The best order of 5 unequal ions in a linear harmonic trap

5 classical particles move on the x axis: 2 of kind A (charge q = 1, trap energy 0.5x²), 1 of kind B (charge q = 6, trap energy 3x²) and 2 of kind C (charge q = 9, trap energy 4.5x²). A pair at distance r adds qq′/r. Find the order in the ground state, and enclose its energy E₀.

Bounds, including the cost of other orders, are rounded outwards (lower ones down, upper ones up), and the closest rival's energy down and its slack up. Percentages come from the printed bounds.

Clusters first. Write each trap energy as kx²/2. The k total 26, so Lagrange's identity bounds the trap energy below by Σ_pairs kk′r²/52, and each pair can be minimized alone.
pair | number | energy | best r | minimum
AA | 1 | (1/52)r² + 1/r | 2.962 | 0.5063
AB | 2 | (3/26)r² + 6/r | 2.962 | 3.0380
AC | 4 | (9/52)r² + 9/r | 2.962 | 4.5570
BC | 2 | (27/26)r² + 54/r | 2.962 | 27.3418
CC | 1 | (81/52)r² + 81/r | 2.962 | 41.0127
So E₀ ≥ 120.50. The sum of a triple's three such pair energies has the minimum (certified as below) ABA 6.872 (×1), ACA 9.924 (×2), ACB 36.432 (×4), ACC 52.178 (×2), BCC 105.998 (×1). Each pair lies in 3 triples, and dividing the total by 3 gives E₀ ≥ 127.60. The 5 clusters of 4, divided by 3, give 134.00.

In a fixed order each pair energy is convex in x′ − x, so it lies above its tangent at trial positions, a constant force qq′/r². The particles then decouple. With G the net force on one from the others, minimizing kx²/2 − Gx gives E ≥ E_trial − Σ (kx − G)²/(2k) for that whole order. Take ABCCA at −3.8, −2.3, −0.3, 1.9, 3.7. For each later particle, a row gives the distance, the pair energy and the force on that particle.
A₁ | 1.5, 4, 2.667 | 3.5, 2.57143, 0.735 | 5.7, 1.57895, 0.277 | 7.5, 0.13333, 0.018
B₂ | 2, 27, 13.5 | 4.2, 12.85714, 3.061 | 6, 1, 0.167
C₃ | 2.2, 36.81818, 16.736 | 4, 2.25, 0.563
C₄ | 1.8, 5, 2.778
particle | G | kx | slack
A₁ | −3.697 | −3.8 | 0.0053
B₂ | −14.061 | −13.8 | 0.0057
C₃ | −3.064 | −2.7 | 0.0074
C₄ | 17.296 | 17.1 | 0.0021
A₅ | 3.526 | 3.7 | 0.015
The rows' pair energies sum to 8.28371 + 40.85714 + 39.06818 + 5, and the trap adds 46.58500. The minimum for ABCCA is therefore in [139.758, 139.795].

trial for ABCCA | lower | upper | gap/E₀
equal spacing 1.9 from −4, matched to the equilibrium | 132.7 | 141.6 | 6.4%
equilibrium rounded to 0.1 | 139.758 | 139.795 | 0.026%
equilibrium rounded to 0.01 | 139.78312 | 139.78377 | 0.00047%
equilibrium rounded to 0.001 | 139.7835858 | 139.7835879 | 1.5×10⁻⁶%
Measured from the final upper bound, the cluster bounds leave 14%, 8.7% and 4.1%.

The closest rival, AACCB, taken at −3.9, −3.1, −1.6, 0.6, 2.7, has the unbalanced forces 0.054, −0.173, 0.445, 0.192, −0.719, so it can't go below its energy less its slack, 140.049 − 0.073 = 139.976. Certifying all 16 orders (up to reflection) at their equilibria, in interval arithmetic, took 0.01 s.
rank | order | spacings | E, at least
1 | ABCCA | 1.48, 2.00, 2.21, 1.76 | 139.7835867
2 | AACCB | 0.79, 1.52, 2.19, 2.07 | 140.033
3 | ACBCA | 1.75, 1.93, 1.93, 1.75 | 140.90
4 | AABCC | 0.76, 1.26, 1.95, 2.24 | 140.94
5 | ACCAB | 1.76, 2.20, 1.29, 1.14 | 141.00
6 | ACACB | 1.75, 1.29, 1.27, 2.05 | 141.14
7 | ABCAC | 1.47, 1.99, 1.28, 1.31 | 141.56
8 | AACBC | 0.78, 1.51, 1.90, 1.96 | 141.62
9 | ABACC | 1.46, 1.10, 1.26, 2.23 | 141.65
10 | BACAC | 1.14, 1.28, 1.27, 1.31 | 142.80
11 | ACBAC | 1.75, 1.90, 1.04, 1.27 | 142.90
12 | ACABC | 1.74, 1.25, 1.04, 1.93 | 142.95
13 | BAACC | 1.06, 0.53, 1.19, 2.22 | 143.29
14 | BCAAC | 2.04, 1.18, 0.53, 1.22 | 143.44
15 | CABAC | 1.26, 1.03, 1.03, 1.26 | 144.94
16 | CAABC | 1.20, 0.51, 0.96, 1.92 | 145.42
The first equilibrium's energy is at most 139.7835868. So 139.7835867 ≤ E₀ ≤ 139.7835868, and the ground state is ABCCA. Any inequivalent order costs at least 0.24 more, about 0.17% of E₀.